Certified correlations of the spin-(1, ½) Heisenberg ladder with staggered dimerization

Each cell n ∈ ℤ has spins aₙ and bₙ of lengths 1 and ½ (ħ = 1), and

H = Σₙ [bₙ·aₙ₊₁ + 0.25 aₙ·bₙ₊₁ − aₙ·bₙ].

Bound the mean of O = aₙ·bₙ, averaged over n, in every ground state, and then other correlations.

Bounds, including those on probabilities, are rounded outwards (lower ones down, upper ones up). Widths and probabilities come from the printed bounds.

The spectrum of O runs from −1 to 0.5. A matrix-product state of bond dimension χ = 48 has energy at most U = −1.4134 per cell. A ground state of H is a trial state for H + tΣₙO, so if that operator's energy is at least L(t), then t⟨O⟩ ≥ L(t) − U.

For t = 1, that operator is the sum of the translates of

K = b₂·a₃ + 0.25 a₁·b₂.

The cluster also holds b₁ and a₂, which this operator leaves free but the sectors count. The lowest sectors of K begin at −(5 + √145)/16 ≈ −1.0651 for total spin 0, −(5 + √145)/16 ≈ −1.0651 for 1, −(5 + √145)/16 ≈ −1.0651 for 2 and −(5 + √145)/16 ≈ −1.0651 for 3. So ⟨O⟩ ≥ (−1.066 + 1.4134)/1 ≥ 0.347.

For t = −2, take

K = 0.25 b₁·a₂ + 0.75 b₂·a₃ + 0.3 a₁·b₂ − 0.05 a₂·b₃ − 0.25 a₁·b₁ − 1.8 a₂·b₂ − 0.95 a₃·b₃.

The lowest sectors of K begin at −2.219 for total spin ½, −2.3951 for 3/2 and −2.120 for 5/2. So ⟨O⟩ ≤ (−2.396 + 1.4134)/(−2) ≤ 0.492.

Averaged over translations, any state's density matrix on the consecutive sites b₁, a₂, b₂, a₃, b₃, a₄, b₄, a₅, b₅ (written b₁…b₅) has equal marginals on its first and last seven spins. Minimizing the energy over all such matrices, at round values of t picked with hindsight from the optimization below, gives:

t | L(t) | ⟨O⟩
−2 | −2.372 | ≤ 0.480
−1 | −1.893 | ≤ 0.480
−0.5 | −1.660 | ≤ 0.494
0.2 | −1.3490 | ≥ 0.322
0.5 | −1.227 | ≥ 0.372
1 | −1.054 | ≥ 0.359

With t optimized for each side, and shown rounded, the interval closes as follows. Each row rests on separate certificates, which are not printed. At infinite t, H drops out, which leaves a bound on O alone, such as an end of its spectrum. Widths are fractions of the operator's spectral range.

best cluster tried of each length, by L(0) | L(0) | best t (lower, upper) | ⟨O⟩ | width | time
a₁…b₂ | −1.655 | 1.0, −∞ | 0.163 to 0.5 | 22% | 0.05 s
a₁…a₃ | −1.467 | 0.86, −6.0 | 0.352 to 0.498 | 9.7% | 0.1 s
a₁…b₃ | −1.453 | 0.79, −2.5 | 0.355 to 0.489 | 8.9% | 0.1 s
b₁…b₄ | −1.450 | 0.76, −2.4 | 0.360 to 0.488 | 8.5% | 0.2 s
a₁…b₄ | −1.450 | 0.76, −2.4 | 0.360 to 0.488 | 8.5% | 0.6 s
b₁…b₅ | −1.435 | 0.61, −1.4 | 0.375 to 0.478 | 6.9% | 4 s

Without any U, b₁…b₅ allows −1 to 0.5; with U = −1.12499 (χ = 1), 0.071 to 0.5; with U = −1.348 (χ = 2), 0.295 to 0.499; with U = −1.4 (χ = 4), 0.356 to 0.486; with U = −1.4105 (χ = 8), 0.371 to 0.480.

The same method bounds other means. The last two columns, from the density matrix that gives L(0) and from the trial state, are uncertified.

operator | spectral range | proved on b₁…b₅ | width | at L(0) | trial state
bₙ·aₙ₊₁ | 1.5 | −0.943 to −0.791 | 10% | −0.877 | −0.872
aₙ·bₙ₊₁ | 1.5 | −0.614 to −0.340 | 18% | −0.483 | −0.446
aₙ·bₙ | 1.5 | 0.375 to 0.478 | 6.9% | 0.437 | 0.430
aₙ·aₙ₊₁ | 3 | −1.245 to −1.036 | 7.0% | −1.168 | −1.102
bₙ·bₙ₊₁ | 1 | −0.282 to −0.151 | 13% | −0.219 | −0.212
bₙ·aₙ₊₂ | 1.5 | 0.347 to 0.476 | 8.6% | 0.429 | 0.391
aₙ·aₙ₊₂ | 3 | 0.617 to 0.969 | 12% | 0.866 | 0.738
bₙ·bₙ₊₂ | 1 | 0.118 to 0.233 | 12% | 0.191 | 0.158
aₙ·bₙ₊₂ | 1.5 | 0.221 to 0.473 | 17% | 0.398 | 0.297

These averages over n have consequences. The spins bₙ and aₙ₊₁ are entangled for at least some n, as −0.791 < −0.5, the limit for separable states. The spins aₙ and bₙ₊₁ add up to ½ with mean probability 56.0 to 74.3%. The spins aₙ and bₙ add up to ½ with mean probability 1.4 to 8.4%. The spins aₙ and aₙ₊₁ are entangled for at least some n, as −1.036 < −1.